Jaynes–Cummings–Hubbard model on the two-sublattice bcc lattice at filling 1

Each site of the infinite two-sublattice bcc lattice (A sites at the corners of cubes and B sites at their centres) holds any number of photons a, and one two-level atom with lowering operator σ, so that n = a†a + σ†σ counts excitations. An A site (1/2 of all) has 8 neighbours, and a B site has 8 neighbours.
H = −Σ_⟨ij⟩ K_ij + Σ u_i, with K_ij = a_i†a_j + h.c. and u = 8σ†σ − 16(a†σ + σ†a), to which B sites add (3/2)n.
Bound e, the lowest energy per site at mean density ⟨n⟩ = 1.

Bounds are rounded outwards (lower ones down, upper ones up), and the tail's coefficients down. Gaps come from the printed numbers.

Anderson's bound writes H as a sum of overlapping cluster Hamiltonians h, each at least its lowest level. A chemical potential handles the density: replacing u by v = u + 14.1n shifts e by 14.1. Each h conserves N = Σ n, so small N can be diagonalized (levels at or near the minimum are rounded down, to certified floors). For the tail of large N, h is bounded by a sum of one-site floors, since ±K_ij ≤ n_i + n_j, and a tangent to the lower polariton, 4 − √(16 + 256n), gives u ≥ −1681/196 − (256/49)n before the shift on B.
A bond, from A to B, has h = −K₁₂ + (1/8)v₁ + (1/8)v₂. For N = 0…5 the lowest levels are 0, −0.387, −0.5598, −0.548, −0.421, −0.215, and none is below 0.048 from there to N = 15. For whole n the floor is 0.10943n − 1.0721 ≥ 0.1n − 1.0721 on A and (291/980)n − 1.0721 ≥ 0.1n − 1.0721 on B, so h ≥ 0.1N − 2.1442, which is at least −0.5442 from N = 16 on. So e ≥ −14.1 + 4 × (−0.5598) ≥ −16.340.

Trial states bound e from above. The best Gutzwiller product of one-site states that was found has probabilities P(0), P(1), … ≈ 0.256, 0.470, 0.215, 0.050, 0.008, 0.001, <0.001, … with |⟨a⟩| = 0.91 and |⟨σ⟩| = 0.41 on A, and 0.339, 0.452, 0.170, 0.034, 0.004, 0.001, <0.001, … with |⟨a⟩| = 0.84 and |⟨σ⟩| = 0.39 on B. From its unrounded amplitudes, on-site energy −9.705 and hopping −6.123 give e ≤ −15.828. Products of clusters of 2 sites, holding 1/8 of the bonds, give −15.829. Those of 3 sites, holding 1/6 of the bonds, give −15.830.

In the table, a cluster's bonds first have equal weights within a class, each with its share of its ends. Then each u, n and bond gets its own weight. The chemical potential is optimized for every entry. Sectors up to the listed N are certified one by one, on symmetric states, which hold the lowest level by Perron–Frobenius. Gaps from the reweighted bounds to −15.830 are relative to T = 6.12, the size of the hopping energy in the cluster product.
clusters | sites | N ≤ | states in the largest sector | e ≥ (equal) | e ≥ (reweighted) | gap | seconds
bonds | 2 | 18 | 72 | −16.339 | −16.339 | 8.3% | 0.2
pairs of adjacent bonds | 3, 3 | 31 | 1954 | −16.150 | −16.138 | 5.0% | 7
4-rings | 4, 4, 4 | 32 | 22929 | −16.067 | −16.067 | 3.9% | 19

For the 4-rings, leaving the weights of n, of u or of the bonds unoptimized gives −16.067, −16.067 or −16.067. With all weights free, also making equivalent sites agree on every P(n) up to n = 4 adds nothing visible. Thus −16.067 ≤ e ≤ −15.830.

With the hopping scaled by s, using reweighted bonds:
s | e ≥ | Gutzwiller e ≤
1/4 | −12.321 | −11.880
1/2 | −13.500 | −12.959
3/4 | −14.873 | −14.335
5/4 | −17.867 | −17.387
3/2 | −19.440 | −18.994
2 | −22.692 | −22.312
As e is concave in s, the true hopping energy at s = 1 is at least (−22.692 + 15.83)/1 = −6.862 and at most (−15.83 + 12.321)/0.75 < −4.678.